Bottom of the lowest band, from local energies, in a hexagonal lattice with space group P6/mmm

A particle in the infinite continuum has H = −∇² + V, where

V = −1.5 C₁ + C₂
C₁ = cos 2z
C₂ = [cos x + cos y + cos(x − y)] cos z

The coordinates are the phases bᵢ·r of the cell's reciprocal basis, so ∇² = ∂x² + ∂x∂y + ∂y² + 0.25∂z², with energies in units of ħ²b₁²/2m. Reciprocal vectors G = (h, j, l) have integer entries, and |G|² = h² + hj + j² + 0.25l². Bound the least energy E₀, which is measured from V's mean.

Bounds are rounded outwards (lower ones down, upper ones up). Percentages come from the printed numbers.

Term by term, V ≥ v = −(1.5×1 + 1×3) = −4.5. To improve on E₀ ≥ −4.5, write H = (∇ + ∇S)†·(∇ + ∇S) + ε, with S real and periodic. Here ε = V + ∇²S − |∇S|² is the local energy of exp(−S). The first term is nonnegative and annihilates exp(−S), so min ε ≤ E₀ ≤ max ε (Barta).

Build S from C₁ and C₂. Each symmetrized wave C below has −∇²C = tC, so its coefficient in ∇Cᵢ·∇Cⱼ is that in CᵢCⱼ times (tᵢ + tⱼ − t)/2.

wave | t | size at most
C₁ | 1 | 1
C₂ | 1.25 | 3
C₃ = cos x + cos y + cos(x − y) | 1 | 3
C₄ = [cos x + cos y + cos(x − y)] cos 2z | 2 | 3
C₅ = cos(2x − y) + cos(x − 2y) + cos(x + y) | 3 | 3
C₆ = [cos x + cos y + cos(x − y)] cos 3z | 3.25 | 3
C₇ = cos 2x + cos 2y + cos(2x − 2y) | 4 | 3
C₈ = [cos(2x − y) + cos(x − 2y) + cos(x + y)] cos 2z | 4 | 3
C₉ = cos 4z | 4 | 1
C₁₀ = [cos 2x + cos 2y + cos(2x − 2y)] cos 2z | 5 | 3

C₁² = 1/2 + (1/2) C₉, so |∇C₁|² = 1/2 − (1/2) C₉
C₁C₂ = (1/2) C₂ + (1/2) C₆, so ∇C₁·∇C₂ = (1/4) C₂ − (1/4) C₆
C₂² = 3/4 + (1/2) C₃ + (3/4) C₁ + (1/2) C₄ + (1/2) C₅ + (1/4) C₇ + (1/2) C₈ + (1/4) C₁₀, so |∇C₂|² = 15/16 + (3/8) C₃ + (9/16) C₁ + (1/8) C₄ − (1/8) C₅ − (3/16) C₇ − (3/8) C₈ − (5/16) C₁₀

For S = s₁C₁ + s₂C₂, ε has mean −0.5 s₁² − 0.9375 s₂², and its terms include C₁ times −1.5 − s₁ − 0.5625 s₂² and C₂ times 1 − 1.25 s₂ − 0.5 s₁s₂.

The coefficients −1.5 and 0.8 would make ∇²S cancel V. Tuned for a term-by-term estimate, S = −0.05 C₁ + 0.3 C₂ gives
ε = −0.085625 − 1.500625 C₁ + 0.6325 C₂ − 0.03375 C₃ − 0.01125 C₄ + 0.01125 C₅ − 0.0075 C₆ + 0.016875 C₇ + 0.03375 C₈ + 0.00125 C₉ + 0.028125 C₁₀.
The waves add up to at most 3.827 in size, so E₀ ≥ −3.92.

Tuned for the true minimum, S = −0.62 C₁ + 0.53 C₂ gives
ε = −0.45554375 − 1.03800625 C₁ + 0.5018 C₂ − 0.1053375 C₃ − 0.0351125 C₄ + 0.0351125 C₅ − 0.1643 C₆ + 0.05266875 C₇ + 0.1053375 C₈ + 0.1922 C₉ + 0.08778125 C₁₀.
Subdivision proves −2.21 ≤ ε ≤ 1.0 everywhere.

Since min ε is concave in S, it can be maximized numerically, and then proved by subdivision. The listed waves join S in order of their terms' sizes in the last ε above. The shortfall is measured from the upper end of −1.9544 ≤ E₀ ≤ −1.9543, which Ritz's method and a Schur complement give in 903 fully symmetric functions (the ground state is positive, so it has that symmetry).

waves in S | rounded coefficients of C₁, C₂ | E₀ ≥ | relative shortfall | time
C₁ and C₂ | −0.62, 0.53 | −2.208 | 13% | 0.7 s
+ C₃, C₆ | −0.94, 0.63 | −2.147 | 9.9% | 1.8 s
+ C₈, C₉, C₁₀ | −0.76, 0.68 | −2.065 | 5.7% | 0.6 s
+ C₄, C₅, C₇ | −0.93, 0.67 | −2.037 | 4.2% | 0.7 s

Add one wave to C₁ and C₂ and optimize again, for six of the eight others. C₆ with a rounded coefficient of −0.066 gives E₀ ≥ −2.152 (removing 22% of the shortfall), C₈ with 0.056 gives −2.113 (37%) and C₁₀ with 0.033 gives −2.117 (36%). C₃, C₇ and C₉ each remove little or nothing.

Second-order perturbation theory gives −1.5²×(1/2)/1 − 1²×(3/4)/1.25 ≈ −1.725, which is provably too high, by about 12% of |E₀|.